Onsager's bound for 24 ions in a round harmonic trap

24 classical point ions move in three dimensions: 12 of kind A (charge q = 3, stiffness s = 1) and 12 of kind B (charge q = 2, stiffness s = 8). A pair at distance r has the energy qq′/r, and the trap gives each particle qsρ²/2, where ρ is its distance from the centre. Enclose the lowest energy E₀.

Bounds are rounded outwards (lower ones down, upper ones up). Percentage gaps come from the printed bounds.

Onsager's idea is to smear each charge over a ball of radius a. By Newton's theorem that can only lower the repulsions, and it adds the self-energy 3q²/(5a). The result is a charged fluid, whose energy is convex in its density, so it can't lie below the fluid's equilibrium.

The fluid. A layer that encloses the charge y balances at ρ³ = y/s, and adds (3/2)(sy²)^(1/3) per unit charge, whose integral is 0.9(sy⁵)^(1/3). Stiffer kinds lie inside, with empty gaps between them.
kind | y | ρ | energy
B | 0 to 24 | 0 to 1.442 | 359.4
A | 24 to 60 | 2.884 to 3.915 | 647.9
The total is 1007.3.

Smearing also raises a particle's trap energy by (3/10)qsa². The two costs are least at a³ = q/s, when the ball has the fluid's density, and then total 0.9q²/a. The table uses the unrounded a.
kind | a | cost each | cost in all
A | 1.4422 | 5.61623 | 67.4
B | 0.63 | 5.71464 | 68.6
Subtracting 136.0 gives E₀ ≥ 871.3.

The best of 300 numerical descents gives 871.3 ≤ E₀ ≤ 884.6. Its particles lie at these ρ:
kind | fluid | crystal | 2a | median distance to the nearest particle of any kind
A | 2.88–3.91 | 12 at 3.31 | 2.88 | 2.45
B | 0.00–1.44 | 12 at 1.01 | 1.26 | 1.06

Overlapping balls account for 1.4% of the gap (uncertified, from unrounded values): 30 BB pairs within 1.26, the closest at 1.06. The rest is the smeared crystal's energy above the fluid's. Relative to the correlation energy, 122.7, by which the crystal undercuts the 1007.3 of the fluid, the gap is 11%. Other shapes, each at its best size, do no better:
smearing | lower bound | gap
hollow spheres | 864.5 | 16%
Gaussian clouds | 866.7 | 15%
balls of one radius, 0.881 | 848.0 | 30%

By the virial theorem the trap holds a third of E₀, so in any ground state its energy is between 290.4 and 294.9.